Free energy of a spin-1 Heisenberg cluster of seven sites

Quantum spins a, b, c, d, e, f, g of size 1 have H = ΣJ S·S′ = a·b + b·c + b·e + b·g + 2 (a·c + c·d + d·e + d·f). With ħ and Boltzmann's constant 1, bound F = −T ln Z at T = 3.

Bounds are rounded outwards (lower ones down, upper ones up), and the gaps between them come from the printed numbers.

There are 3⁷ = 2187 states. With X = S(S + 1) = 2, the means mₙ of Hⁿ over them are m₁ = 0, m₂ = ΣJ²XX′/3 = (4×2² + 4×4×2²)/3 = 80/3 and, with one triangle, abc, m₃ = (2/3)ΣΠ(JX) − ΣJ³XX′/6 = (2/3)(16) − 144/6 = −40/3. Exact integer traces give the next ones as 16576/9, −67640/27, 1643728/9, −36265208/81.

Adding angular momenta, b·(a + c + e + g) ≥ −5, 2 c·(a + d) ≥ −6 and 2 d·(e + f) ≥ −6, so H ≥ −17. Parallel spins give the ceiling 12.

Z/2187 is the mean over the spectrum of φ(x) = exp(−(1/3)x), whose derivatives alternate in sign. A Gauss, Radau or Lobatto rule replaces the spectrum by a few weighted nodes with the same first K moments. It fixes none, one or both of those two ends as nodes, and the others are the roots of an orthogonal polynomial. By Hermite's remainder it overestimates Z if it has a node at −17, and otherwise underestimates it.
K = 2: Radau gives (80/947) φ(−17) + (867/947) φ(80/51) ≈ 24.42 + 0.54, so F ≥ −32.723.
   Radau gives (27/32) φ(−20/9) + (5/32) φ(12) ≈ 1.770 + 0.003, so F ≤ −24.788.
K = 3: Lobatto gives 0.03918 φ(−17) + 0.8570 φ(−90/133) + 0.1038 φ(12) ≈ 11.33 + 1.07 + 0.002, so F ≥ −30.625.
   Gauss, from the roots of 6x² + 3x − 160, gives 0.4758 φ((−3 − √3849)/12) + 0.5242 φ((−3 + √3849)/12) ≈ 2.898 + 0.102, so F ≤ −26.366.
K = 4: Radau, from the roots of 22845x² − 53067x − 508040, gives 0.01446 φ(−17) + 0.5853 φ(−3.695) + 0.4002 φ(6.018) ≈ 4.180 + 2.006 + 0.054, so F ≥ −28.564.
   Radau, from the roots of 2775x² + 12768x − 48710, gives 0.3093 φ(−7.080) + 0.6405 φ(2.479) + 0.05017 φ(12) ≈ 3.276 + 0.280 + 0.001, so F ≤ −26.877.
K = 5: Lobatto, from the roots of x² + 1.938x − 19.36, gives 0.007196 φ(−17) + 0.4117 φ(−5.474) + 0.5432 φ(3.536) + 0.03792 φ(12) ≈ 2.080 + 2.553 + 0.167 + 0.001, so F ≥ −27.778.
   Gauss, from the roots of x³ + 1.09319x² − 68.5201x − 15.8183, gives 0.17609 φ(−8.7324) + 0.61065 φ(−0.23019) + 0.2133 φ(7.869) ≈ 3.2350 + 0.6593 + 0.0155, so F ≤ −27.161.
K = 6: Radau, from the roots of x³ − 2.4377x² − 60.318x + 62.703, gives 0.003452 φ(−17) + 0.2614 φ(−7.180) + 0.5784 φ(1.015) + 0.1567 φ(8.602) ≈ 0.998 + 2.862 + 0.412 + 0.009, so F ≥ −27.434.
   Radau, from the roots of x³ + 6.7411x² − 42.534x − 114.96, gives 0.1086 φ(−9.870) + 0.5108 φ(−2.190) + 0.3558 φ(5.319) + 0.02483 φ(12) ≈ 2.915 + 1.060 + 0.060 + 0.0005, so F ≤ −27.256.

Twenty traces took 5 s. Gaps are relative to −T ln 2187 − F, which is 4.23 at the last row's midpoint, and K = 11 is skipped.
K | F ≥ | F ≤ | gap
6 | −27.434 | −27.256 | 4.2%
7 | −27.337 | −27.289 | 1.1%
8 | −27.311 | −27.299 | 0.28%
9 | −27.3039 | −27.3014 | 0.059%
10 | −27.30249 | −27.30202 | 0.011%
12 | −27.302164 | −27.302149 | 0.00035%
13 | −27.3021551 | −27.3021530 | 5.0×10⁻⁵%
For the lower bound at K = 6, the bond-by-bond floor −24 gives −27.719, and the floor −14.03 from a certified diagonalization gives −27.364.

The susceptibility has χT = tr M²e^(−H/T)/Z, with M = ΣSᶻ. The same rules bound that trace, on the spectrum weighted by M², and it is divided by the opposite bound on Z. The mean of M² over all states is ΣX/3 = 14/3, that of M²H is (2/9)ΣJXX′ = 32/3, and higher powers of H give 1360/9, 20720/27, 11536, 18193232/243. With K = 12:
T | F ≥ | F ≤ | χT ≥ | χT ≤
12 | −93.403 | −93.402 | 3.871 | 3.872
6 | −48.366 | −48.365 | 3.256 | 3.257
3 | −27.303 | −27.302 | 2.455 | 2.456
3/2 | −18.624 | −18.614 | 1.73 | 1.76
3/4 | −16.03 | −15.50 | 0.61 | 3.37